Barta's bound for the XXZ model on a ring of 7 with one edge capped

For 8 spins 1/2, H = Σ (−SᵢˣSⱼˣ − SᵢʸSⱼʸ − 0.5 SᵢᶻSⱼᶻ) over 9 bonds: 1–2, 1–7, 1–8, 2–3, 2–8, 3–4, 4–5, 5–6, 6–7. Bound the lowest energy E with total Sᶻ = 0, and the step from E to the lowest energy with Sᶻ = 1.

Bounds are rounded outwards (lower ones down, upper ones up) unless marked “about”, and the stars' minima are rounded down. Errors and the step's range come from the printed bounds.

Every exchange element is −1/2, though the graph has odd loops, so E ≥ min Hψ/ψ for any ψ > 0 on the 70 configurations with 4 spins down. If a counts antiparallel bonds, ψ = 1 has Hψ/ψ = −1.125 − 0.25a. As a is at most 8 and averages 9×2×4×4/(8×7) = 36/7, −3.125 ≤ E ≤ −2.410.

Take ψ = tᵃ with t = 1.09. Exchanging an antiparallel bond's spins adds −½t^(the change in a) to the diagonal energy. The worst configuration at each a:
a | configurations | down spins of the worst | Hψ/ψ
8 | 2 | {1,2,4,6} | 0.875 − ½(4t⁻¹ + 4t⁻²) ≥ −2.644
7 | 12 | {1,3,5,7} | 0.625 − ½(t + 2 + t⁻¹ + 3t⁻²) ≥ −2.642
6 | 12 | {1,2,4,5} | 0.375 − ½(t² + t + 1 + 3t⁻¹) ≥ −2.641
5 | 24 | {1,3,4,7} | 0.125 − ½(2t² + 2t + 1) ≥ −2.654
4 | 12 | {3,4,6,7} | −0.125 − ½(2t³ + 2) ≥ −2.421
3 | 4 | {2,3,4,5} | −0.375 − ½(2t² + t) ≥ −2.109
2 | 4 | {3,4,5,6} | −0.625 − ½(t³ + t²) ≥ −1.867
So E ≥ −2.654. Raising t worsens the row a = 5, and lowering it a = 8. Numerically, those values of a hold 32% and 5.9% of the true state's weight.

For comparison, a star of d bonds with Sᶻ = m has its lowest level at −Δ/4 − ½√((d+1)²/4 + (Δ² − 1)m²) if |m| ≤ (d − 1)/2, where Δ = −0.5 is the zz coupling. Its polarized states, at Δd/4, lie higher. H is half the sum of the stars of 2 and 3 bonds around every site, with the minima 0.125 − ½√(1.5² − 0.75×0.5²) and 0.125 − 4/4, so E ≥ ½(−6×0.594 − 2×0.875) = −2.657.

The eigenvector certifies −2.499375 ≤ E ≤ −2.499374. Barta's and Rayleigh's bounds, each optimized, with parameters counted after symmetry and errors relative to that upper end:
  tᵃ (1 parameter): −2.650 (6.0%) and −2.482 (0.70%)
  a factor per bond (5 parameters): −2.649 (6.0%) and −2.487 (0.50%)
  + pairs at distance 2 (10 parameters): −2.525 (1.0%) and −2.49914 (0.0094%)
  + all pairs (11 parameters): −2.5021 (0.11%) and −2.499366 (<0.001%)
Rayleigh's best t is about 1.153, and at its unrounded value Barta's bound is about −2.9.

With 3 spins down, such functions give [−2.4158, −2.408138]. So by them alone the step lies between −2.4158 + 2.499366 = 0.083566 and −2.408138 + 2.5021 = 0.093962. That sector's eigenvector certifies [−2.408236, −2.408235], and the two eigenvectors narrow the difference to [0.091138, 0.09114].